Building the Kantorovich potential of three electrons on 7 sites of a square lattice

A finite lattice model has three electrons, at most one per site. The sites are A (0,0), B (1,0), C (0,1), D (1,1), E (2,1), F (1,2), G (1,3):

  A B
  C D E
    F
    G

The Coulomb pair energy 60/r is rounded to w = 60, 42, 30, 27, 20, 19 at squared distances r² = 1, 2, 4, 5, 9, 10. The mean occupations are ρ = A 0.2, B 0.2, C 0.4, D 0.6, E 0.4, F 0.8, G 0.4. A plan is a mixture of configurations (lists of occupied sites) with these means, and V is the least mean repulsion of any plan. No quantum state with these occupations has less.

The pair energies are
   B  C  D  E  F  G
A 60 60 42 27 27 19
B    42 60 42 30 20
C       60 30 42 27
D          60 60 30
E             42 27
F                60

Given any potential u on the sites, call a configuration's repulsion minus its sum of u its net energy. If c is the lowest of the 35 net energies, averaging gives V ≥ c + Σ u_i ρ_i. Start from the Hartree potential Σ_{j≠i} w_ij ρ_j, rounded: u = A 101, B 114, C 113, D 128, E 106, F 105, G 95. The lowest are ADG, BCG, with c = 91 − 101 − 128 − 95 = −233, so V ≥ −233 + 329.4 = 96.4.

If every lowest configuration has at most k electrons in a set S, but ρ(S) > k, raising u on S by δ gains δ(ρ(S) − k), until a fuller configuration ties. Each step scans many sets for an S with a large gain. It lists the configurations that are lowest, then one that ties with them soonest and its present net energy.
1. S = DEF has ρ = 1.8 but gets at most 1 from ADG, BCG. AEF has 2 there, at 96 − 101 − 106 − 105 = −216, so δ = 17. Now u = (101, 114, 113, 145, 123, 122, 95), c = −250, V ≥ 110.
2. S = FG has ρ = 1.2 but gets 1 from ADG, AEF. BFG has 2 there, at 110 − 114 − 122 − 95 = −221, so δ = 29. Now u = (101, 114, 113, 145, 123, 151, 124), c = −279, V ≥ 115.8.
3. S = CDF has ρ = 1.8 but gets 1 from ADG, AEF, BFG. CEF has 2 there, at 114 − 113 − 123 − 151 = −273, so δ = 6. Now u = (101, 114, 119, 151, 123, 157, 124), c = −285, V ≥ 120.6.
4. S = DF has ρ = 1.4 but gets 1 from ADG, AEF, BFG, CEF. DFG has 2 there, at 150 − 151 − 157 − 124 = −282, so δ = 3. Now u = (101, 114, 119, 154, 123, 160, 124), c = −288, V ≥ 121.8.
5. S = BCD has ρ = 1.2 but gets at most 1 from ADG, AEF, BFG, CEF, DFG. BDG has 2 there, at 110 − 114 − 154 − 124 = −282, so δ = 6. Now u = (101, 120, 125, 160, 123, 160, 124), c = −294, V ≥ 123.
6. S = ABCDF has ρ = 2.2 but gets 2 from ADG, BDG, BFG, CEF, DFG. ADF has 3 there, at 129 − 101 − 160 − 160 = −292, so δ = 2. Now u = (103, 122, 127, 162, 123, 162, 124), c = −298, V ≥ 123.4.

The lowest configurations can now be mixed into ρ, and such a plan attains the bound:
probability | configuration | repulsion | sum of u
0.4 | CEF | 30 + 42 + 42 = 114 | 412
0.2 | ADF | 42 + 27 + 60 = 129 | 427
0.2 | BDG | 60 + 20 + 30 = 110 | 408
0.2 | DFG | 60 + 30 + 60 = 150 | 448
Hence V = 0.4·114 + 0.2·129 + 0.2·110 + 0.2·150 = 123.4, which is 41.48 below the mean field, Σ_{i<j} w_ij ρ_i ρ_j = 164.88. Relative to that 41.48, the gap was 65% initially, 32% after step 1, 6.8% after step 3 and 0.96% after step 5.

A state with this density exceeds V by its mean net energy above c. The next configurations are BCF (1 above), BDF (2 above), CDG (2 above), BEF (5 above), AEF (6 above) and DEG (6 above). So any state with this density, quantum or classical, whose repulsion is at most 123.5 has at least 90% of its probability on the six lowest ones.